Error bounds on the electric field gradient at S1 in thiopyrylium

Thiopyrylium, C₅H₅S⁺, is the planar ring S–CH–CH–CH–CH–CH, numbered 1 to 6 in that order. The ring atoms lie on a circle in the yz plane, with z pointing from its centre to S1 and numbers increasing from +z towards +y, and outside bonds are radial. Its bonds, and their symmetric copies, are S1–C2 = 1.69, C2–C3 = 1.39, C3–C4 = 1.40 and C–H = 1.09 Å. Ĥ is the Coulomb Hamiltonian of 6 π electrons (44 more are frozen) in 6 orbitals: π₁² π₂² π₃² of Hartree–Fock (RHF) in cc-pVDZ, and the 3 virtual π combinations closest to the STO-3G space. Its rounded integrals define a finite-basis problem, not the continuum one. Energies are in mEh, with totals counted from E(RHF) = −589.526 Eh. The Fock levels are π₁ −734 (33% on S1), π₂ −587 (40% on S1), π₃ −575 (28% each on C2 and C6), π₄ −97 (29% on C4), π₅ 9 (28% each on C3 and C5) and π₆ 198 (30% on C4). Percentages are uncertified weights of orbitals on atoms and, below, of vectors in excitations i → a of the RHF determinant (only the largest are listed).

ψ is the lowest of 95 ¹A₁ states (in C₂v), and A is the electric field gradient at S1, Σq(3x² − r²)/r⁵ over all other charges q, about that nucleus (in a.u.). Operators are projected on these states. Enclose ⟨A⟩ in ψ from the means E, a and standard deviations σ, Δ of Ĥ, A in trial states φ: the normalized Møller–Plesset wavefunctions through a given order. A sharp floor under the second level may be used. Bounds are rounded outwards. Widths are taken from the printed bounds; other table entries, intermediate steps and diagnostics use unrounded values.

As an exception, ratios quoted in the text come from the printed numbers. Bounds on sin θ and the margin after ± are rounded up, and the worst-case cos θ down.

The one-electron matrix of A has the rounded eigenvalues −4.654, 0.004, 0.006 (×2), 0.015, 0.016, and the nuclei and frozen electrons add 5.278. Filling the unrounded ones from either end with 3 pairs gives A₋ = −4.01 ≤ A ≤ A₊ = 5.36. Shell by shell, RHF gives 5.278 (nuclei and frozen electrons) − 2×1.205 (π₁) − 2×1.605 (π₂) + 2×0.009 (π₃) ≈ −0.32. The determinant's Δ² = 2×1.60² (π₂ → π₄) + 2×1.40² (π₁ → π₄) + 2×0.622² (π₂ → π₆) + 2×0.541² (π₁ → π₆) ≈ 3.2², and its σ² = 215² is 15% π₂ π₃ → π₄ π₅, 13% π₃² → π₅² and 12% π₁ π₃ → π₅ π₆. The second ¹A₁ level (72% π₂ → π₄), rounded down, is β = 214. A verified Cholesky factorization of Ĥ − β plus a rank-one term proves that only ψ lies below it (this step needs the whole matrix, and is not timed below).

Write ψ = φ cos θ + χ sin θ, with χ ⊥ φ. Any admixture of levels above β adds to the spread of φ's energy, so (Temple, Eckart) tan θ ≤ σ/(β − E), which for order 1 is 90.16/(214 + 49.3): at worst, sin θ = 0.3240 and cos θ = 0.9460. If B ⪰ 0 has mean b in φ, Cauchy–Schwarz gives ⟨B⟩ ≥ ⟨ψ|B|φ⟩²/b ≥ (b cos θ − Δ sin θ)²/b for a positive bracket (Weinhold). Here a = −0.332 and Δ = 3.039. For B = A + 4.01 the bracket is 3.678×0.9460 − 3.039×0.3240 = 2.495, so ⟨A⟩ ≥ −4.01 + 2.495²/3.678 ≈ −2.32. For B = 5.36 − A the bracket is 5.692×0.9460 − 3.039×0.3240 = 4.400, so ⟨A⟩ ≤ 5.36 − 4.400²/5.692 ≈ 1.96. Without Δ, the bound a ± (A₊ − A₋) sin θ = −0.332 ± 3.04 is 1.4 times as wide.

The same steps for each trial state, with the milliseconds taken to find it, give:
φ | dimension | ms | E | σ | a | Δ | sin θ ≤ | lower | upper
RHF | 1 | <0.1 | 0.0 | 215 | −0.322 | 3.23 | 0.709 | −3.99 | 4.84
order 1 | 31 | <0.1 | −49.3 | 90.2 | −0.332 | 3.04 | 0.324 | −2.32 | 1.96
order 2 | 89 | <0.1 | −58.0 | 45.5 | −0.270 | 2.97 | 0.166 | −1.28 | 0.81
order 3 | 95 | <0.1 | −60.2 | 25.0 | −0.214 | 2.94 | 0.0907 | −0.76 | 0.35
order 4 | 95 | 0.1 | −60.9 | 14.3 | −0.169 | 2.92 | 0.0518 | −0.48 | 0.15
order 6 | 95 | 0.1 | −61.1 | 4.81 | −0.118 | 2.90 | 0.0175 | −0.22 | −0.01
order 8 | 95 | 0.2 | −61.2 | 1.55 | −0.098 | 2.89 | 0.00563 | −0.131 | −0.065

The RHF value, −0.3221, is first excluded by order 6, and order 8 proves that correlation in this space raises ⟨A⟩ by 0.191 to 0.258 a.u. ⟨A⟩ is negative, as order 6 is the first to prove. The width at order 8 is 29% of 0.231, the distance from RHF's −0.322 to the uncertified true −0.091.

Diagonalization (uncertified) gives E₀ = −61.17 and ⟨A⟩ = −0.0905, and locates the slack. For some of the trial states, the table compares the bound on sin θ that an exact E₀ would allow with the true value, and then shows what the error χ is made of and how much it changes ⟨A⟩:
φ | E − E₀ | Eckart's √((E − E₀)/(β − E₀)) | true sin θ | χ | cosine of χ and (A − a)φ | linear term, sin 2θ ⟨χ, Aφ⟩ | ⟨A⟩ − a
order 1 | 12 | 0.21 | 0.14 | 76% doubles | 0.28 | 0.24 | 0.24
order 2 | 3.2 | 0.11 | 0.078 | 64% doubles | 0.39 | 0.18 | 0.18
order 3 | 0.96 | 0.060 | 0.045 | 55% doubles | 0.47 | 0.12 | 0.12
order 4 | 0.32 | 0.034 | 0.026 | 50% doubles | 0.52 | 0.079 | 0.079
order 6 | 0.035 | 0.012 | 0.0087 | 45% doubles | 0.54 | 0.027 | 0.027

At order 2, the bound on sin θ is 2.1 times the truth: it allows for an error only 275 above E₀, while the root-mean-square excitation is 588.

With order 8's sin θ ≤ 0.00563, other observables are bounded too:
observable | range | RHF | a | Δ | lower | upper
occupation of π₄, the number of electrons in that orbital | [0, 2] | 0 | 0.0743 | 0.335 | 0.0705 | 0.0781
dipole moment μ_z, Σqz over all charges q, about the centre of nuclear charge (in D) | [−24.2, 31] | −1.33 | −0.95 | 5.88 | −1.02 | −0.87